Four estimates tested against bounds for atoms coupled to cavities on a graph of five sites and five bonds

The bonds ⟨ij⟩ are 1–2, 2–3, 2–4, 3–4, 4–5. N bosonic excitations hop by −Σ t(bᵢ†bⱼ + bⱼ†bᵢ). On sites 1 and 5 a two-level atom holds at most one, at energy δ, and elsewhere a cavity holds any number, at energy 0. On which side of the lowest eigenvalue E₀ do the usual estimates from three moments of a state φ fall?
  (a) N = 2; t = 1; δ = −1; φ is built from a configuration of lowest energy
  (b) N = 2; t = 1; δ = −3; φ is built from a configuration of lowest energy

Bounds are rounded outwards (lower ones down, upper ones up), while estimates and Ritz values are rounded to the nearest. Percentages come from the rounded numbers as printed.

(a) Use the symmetric wavefunction ψ of the N positions, labelled by the sites' occupations. A hop from a site with n bosons then carries a factor n. No off-diagonal element is positive, so by Perron–Frobenius some ground state is nonnegative and has every symmetry. Up to the site permutation (1 5)(2 4), the amplitudes (with their weights) are ψ₁ on 11000 (4), ψ₂ on 10100 (4), ψ₃ on 10010 (4), ψ₄ on 10001 (2), ψ₅ on 02000 (2), ψ₆ on 01100 (4), ψ₇ on 01010 (2), ψ₈ on 00200 (1). The weight w counts the configurations that share an amplitude, times N!/Π nᵢ!. H is symmetric for the squared norm Σ wψ², and ⟨H⟩ = Σ wψ(Hψ)/Σ wψ². On the amplitudes, H acts as
  (Hψ)₁ = −ψ₁ − ψ₂ − ψ₃ − ψ₅
  (Hψ)₂ = −ψ₁ − ψ₂ − ψ₃ − ψ₆
  (Hψ)₃ = −ψ₁ − ψ₂ − ψ₃ − ψ₄ − ψ₇
  (Hψ)₄ = −2ψ₃ − 2ψ₄
  (Hψ)₅ = −2ψ₁ − 2ψ₆ − 2ψ₇
  (Hψ)₆ = −ψ₂ − ψ₅ − ψ₆ − ψ₇ − ψ₈
  (Hψ)₇ = −2ψ₃ − 2ψ₅ − 2ψ₆
  (Hψ)₈ = −4ψ₆

φ = (0, 0, 0, 1, 0, 0, 0, 0) has Hφ = (0, 0, −1, −2, 0, 0, 0, 0) and H²φ = (1, 1, 3, 6, 0, 0, 2, 0). Its means of H, H² and H³ are −4/2, 12/2, −36/2, so its energy is η = −2, with variance σ² = 2 and third central moment κ = 2. In the span of φ and Hφ, the Ritz values are η + y ± √(y² + σ²) with y = κ/(2σ²), here −3/2 ± √(1/4 + 2) ≈ −3.000, 0.000, and φ's squared overlap with the lower state is p = [1 + y/√(y² + σ²)]/2 ≈ 0.667.

For any positive ψ, the lowest level is a weighted average of the entry-by-entry ratios Hψ/ψ, as the overlap of ψ with that nonnegative ground state shows. So the least ratio is a lower bound (Barta), while ⟨H⟩ is an upper bound. ψ = (32, 30, 38, 27, 56, 47, 58, 39) gives Hψ = (−156, −147, −185, −130, −274, −230, −282, −188), with ratios of about −4.875, −4.9, −4.87, −4.81, −4.89, −4.89, −4.86, −4.82. The least gives E₀ ≥ −49/10 = −4.9, and ⟨H⟩ = (−19968 − 17640 − 28120 − 7020 − 30688 − 43240 − 32712 − 7332)/(4096 + 3600 + 5776 + 1458 + 6272 + 8836 + 6728 + 1521) ≤ −4.8768.

Hence −4.9 ≤ E₀ ≤ −4.8768, a gap of 0.81% of the trial energy's depth below the best unsymmetrized configuration (at −2). Numerically (uncertified) E₀ ≈ −4.8770, so the lower bound has over 99% of the slack.

Set against that enclosure, the estimates from φ (with the Ritz values and p unrounded) are
  Weinstein, η − σ: −3.414, above E₀
  Temple, η − σ²/(β − η) with the upper Ritz value for β: −3.000, above E₀
  Davidson, which multiplies the lower Ritz value's gain on η by 2 − p: −3.333, above E₀
  connected moments, η − σ⁴/κ: −4.000, above E₀
Temple's formula has returned the lower Ritz value, an upper bound: it needs a β that is at most the second level. Weinstein's interval η ± σ always holds some level, but here not the lowest.

(b) Now
  (Hψ)₁ = −3ψ₁ − ψ₂ − ψ₃ − ψ₅
  (Hψ)₂ = −ψ₁ − 3ψ₂ − ψ₃ − ψ₆
  (Hψ)₃ = −ψ₁ − ψ₂ − 3ψ₃ − ψ₄ − ψ₇
  (Hψ)₄ = −2ψ₃ − 6ψ₄
  (Hψ)₅ = −2ψ₁ − 2ψ₆ − 2ψ₇
  (Hψ)₆ = −ψ₂ − ψ₅ − ψ₆ − ψ₇ − ψ₈
  (Hψ)₇ = −2ψ₃ − 2ψ₅ − 2ψ₆
  (Hψ)₈ = −4ψ₆

φ = (0, 0, 0, 1, 0, 0, 0, 0) has Hφ = (0, 0, −1, −6, 0, 0, 0, 0) and H²φ = (1, 1, 9, 38, 0, 0, 2, 0). Its means of H, H² and H³ are −12/2, 76/2, −492/2, so η = −6, with σ² = 2 and κ = 6. The Ritz values are −9/2 ± √(9/4 + 2) ≈ −6.562, −2.438, and p ≈ 0.864.

ψ = (10, 10, 20, 47, 8, 6, 10, 4) gives Hψ = (−68, −66, −137, −322, −52, −38, −68, −24), with ratios of about −6.8, −6.6, −6.85, −6.85, −6.5, −6.33, −6.8, −6. The least gives E₀ ≥ −322/47 ≥ −6.8511, and ⟨H⟩ = (−2720 − 2640 − 10960 − 30268 − 832 − 912 − 1360 − 96)/(400 + 400 + 1600 + 4418 + 128 + 144 + 200 + 16) ≤ −6.8146.

Hence −6.8511 ≤ E₀ ≤ −6.8146, a gap of 4.5% of the trial energy's depth below the best unsymmetrized configuration (at −6). Numerically E₀ ≈ −6.8200, so the lower bound has 85% of the slack.

Set against that enclosure, the estimates from φ (with the Ritz values and p unrounded) are
  Weinstein: −7.414, below E₀
  Temple: −6.562, above E₀
  Davidson: −6.638, above E₀
  connected moments: −6.667, above E₀